Ranking eight arrangements of BeH₃⁵⁺ at R = 1.25 bohr

Two electrons (three for doublets and quartets) move in the continuum around fixed charges Z = 4, 1, 1 and 1. In atomic units Ĥ is the sum of h = −∇²/2 − ΣZ/r for each electron and the Coulomb energies among the electrons and among the centres. With R = 1.25, the shapes are:
(a) H(1), H(2) and H(3) are each a distance R from Be, in three perpendicular directions (C3v)
(b) H(1), H(2) and H(3) form an equilateral triangle of side R, and Be is 3R/2 from each of them (C3v)
(c) H(2), H(3) and Be are each a distance R from H(1), with H(2) and H(3) opposite and Be at right angles to them (C2v, in the yz plane)
(d) H(1), H(2) and H(3) are each a distance R from Be, with H(1) and H(2) opposite and H(3) at right angles to them (C2v, in the yz plane)
(e) H(1), H(2) and H(3) form an equilateral triangle of side R, and Be is a distance R beyond H(3), on the line from the triangle's centre (C2v, in the yz plane)
(f) H(1), H(2) and Be form an equilateral triangle of side R, and H(3) is a distance R beyond Be, on the line from the triangle's centre (C2v, in the yz plane)
(g) H(1), H(2) and H(3) form an equilateral triangle of side R, and Be is a distance 2R beyond H(3), on the line from the triangle's centre (C2v, in the yz plane)
(h) H(1), H(2) and Be form an equilateral triangle of side R, and H(3) is a distance 2R beyond Be, on the line from the triangle's centre (C2v, in the yz plane)
How are their lowest singlets, triplets, doublets and quartets ordered?

Bounds are rounded outwards (lower ones down, upper ones up). Widths come from the printed bounds.

Each shape's own Coulomb energy, and certified bounds on its lowest one-electron levels, are:

shape | centres' energy | lower bounds on the levels of h
(a) | 3·4/1.25 + 3·1/1.768 ≈ 11.297 | 1a₁ −10.412, 2a₁ −4.735, 1e −4.399
(b) | 3·1/1.25 + 3·4/1.875 = 8.8 | 1a₁ −9.607, 2a₁ −4.658, 1e −3.630
(c) | 2·1/1.25 + 4/1.25 + 2·4/1.768 + 1/2.5 ≈ 9.725 | 1a₁ −9.945, 2a₁ −4.811, 1b₂ −4.038
(d) | 3·4/1.25 + 2·1/1.768 + 1/2.5 ≈ 11.131 | 1a₁ −10.408, 2a₁ −4.563, 1b₂ −4.559
(e) | 3·1/1.25 + 4/1.25 + 2·4/2.415 ≈ 8.913 | 1a₁ −9.639, 2a₁ −4.668, 1b₂ −3.544
(f) | 1/1.25 + 3·4/1.25 + 2·1/2.415 ≈ 11.228 | 1a₁ −10.405, 2a₁ −4.813, 1b₂ −4.192
(g) | 3·1/1.25 + 4/2.5 + 2·4/3.637 ≈ 6.200 | 1a₁ −8.958, 2a₁ −3.637, 3a₁ −3.130
(h) | 1/1.25 + 2·4/1.25 + 4/2.5 + 2·1/3.637 ≈ 9.350 | 1a₁ −10.010, 2a₁ −4.581, 1b₂ −3.948

The electrons' repulsion is positive, so filling those levels gives a lower bound, called bare. Bazley's bound restores part of the repulsion, by the Cauchy–Schwarz inequality 1/r₁₂ ≥ (Q r₁₂ Q)⁻¹ on a set Q of orbital pairs. Correlated Gaussians give the upper bound. If that lies below Bazley's bound ρ on the next level of the same symmetry (or a later one, if several are treated together), their residual, weighted by the inverse kinetic energy, gives a third lower bound (Temple and Lehmann). The lowest singlet has no node and so is totally symmetric, while for other spins the lower bounds are taken over every symmetry and Gaussians are tried in the likeliest. The leading configurations' weights are uncertified. Energies below include the centres' own, unrounded. Each enclosure's width is divided by the difference between the table's highest and lowest upper bounds, and braces group overlapping enclosures.

singlet | lowest found | bare | Bazley | best enclosure | width
(a) | ¹A₁ (1a₁)² 98% | −9.527 | −7.391 | [−7.1882764, −7.1882640] | 0.00057%
(b) | ¹A₁ (1a₁)² 98% | −10.414 | −8.293 | [−8.0743793, −8.0743602] | 0.00088%
(c) | ¹A₁ (1a₁)² 98% | −10.165 | −8.054 | [−7.8285805, −7.8285537] | 0.0012%
(d) | ¹A₁ (1a₁)² 98% | −9.685 | −7.535 | [−7.3374831, −7.3374523] | 0.0014%
(e) | ¹A₁ (1a₁)² 98% | −10.366 | −8.242 | [−8.0289850, −8.0289622] | 0.0011%
(f) | ¹A₁ (1a₁)² 98% | −9.582 | −7.435 | [−7.2396655, −7.2396236] | 0.0019%
(g) | ¹A₁ (1a₁)² 98% | −11.717 | −9.592 | [−9.35830433, −9.35829672] | 0.00035%
(h) | ¹A₁ (1a₁)² 98% | −10.671 | −8.519 | [−8.3321652, −8.3321431] | 0.0010%

So (g) < (h) < (b) < (e) < (c) < (d) < (f) < (a), with (g) the lowest of these by at least 1.02613152. Of 28 comparisons with the upper bounds, the bare bounds settle 0, Bazley's 23 and the best 28. Without the centres' energy the order is (a) < (d) < (f) < (h) < (c) < (e) < (b) < (g).

triplet | lowest found | bare | Bazley | best enclosure | width
(a) | ³A₁ 1a₁ 2a₁ 98% | −3.850 | −2.969 | [−2.956569, −2.956094] | 0.016%
(b) | ³A₁ 1a₁ 2a₁ 98% | −5.465 | −4.796 | [−4.786358, −4.786158] | 0.0066%
(c) | ³A₁ 1a₁ 2a₁ 98% | −5.031 | −4.222 | [−4.207618, −4.207459] | 0.0052%
(d) | ³A₁ 1a₁ 2a₁ 97% | −3.840 | −2.960 | [−2.945871, −2.945117] | 0.025%
(e) | ³A₁ 1a₁ 2a₁ 96% | −5.395 | −4.681 | [−4.669993, −4.669866] | 0.0042%
(f) | ³A₁ 1a₁ 2a₁ 98% | −3.990 | −3.091 | [−3.078719, −3.078229] | 0.016%
(g) | ³A₁ 1a₁ 2a₁ 94% | −6.396 | −6.010 | [−5.997795, −5.997624] | 0.0056%
(h) | ³A₁ 1a₁ 2a₁ 98% | −5.242 | −4.369 | [−4.357692, −4.357537] | 0.0051%

So (g) < (b) < (e) < (h) < (c) < (f) < (a) < (d), with (g) the lowest of these by at least 1.211266. Of 28 comparisons with the upper bounds, the bare bounds settle 19, Bazley's 27 and the best 28. Without the centres' energy the order is (f) < (a) < (d) < (c) < (h) < (b) < (e) < (g).

doublet | lowest found | bare | Bazley | best enclosure | width
(b) | ²A₁ | −15.072 | −11.647 | [−11.42052, −11.41134] | 0.43%
(d) | ²A₁ | −14.248 | −10.357 | [−10.294, −10.1300] | 7.7%
(g) | ²A₁ | −15.354 | −12.498 | [−12.26180, −12.25826] | 0.17%

No doublet was sought for (a), (c), (e), (f) or (h). For the others (g) < (b) < (d), with (g) the lowest of these by at least 0.83774. Of 3 comparisons with the upper bounds, the bare bounds settle 0, Bazley's 3 and the best 3. Without the centres' energy the order is (d) < (b) < (g).

quartet | lowest found | bare | Bazley | best enclosure | width
(b) | ⁴E | −9.095 | −7.098 | [−7.098, −7.063] | 1.7%
(d) | ⁴B₂ | −8.399 | −6.003 | [−6.003, −5.9728] | 1.5%
(g) | ⁴A₁ | −9.526 | −8.058 | [−8.058, −8.0269] | 1.5%

No quartet was sought for (a), (c), (e), (f) or (h). For the others (g) < (b) < (d), with (g) the lowest of these by at least 0.9289. Of 3 comparisons with the upper bounds, the bare bounds settle 0, Bazley's 3 and the best 3. Without the centres' energy the order is (d) < (b) < (g).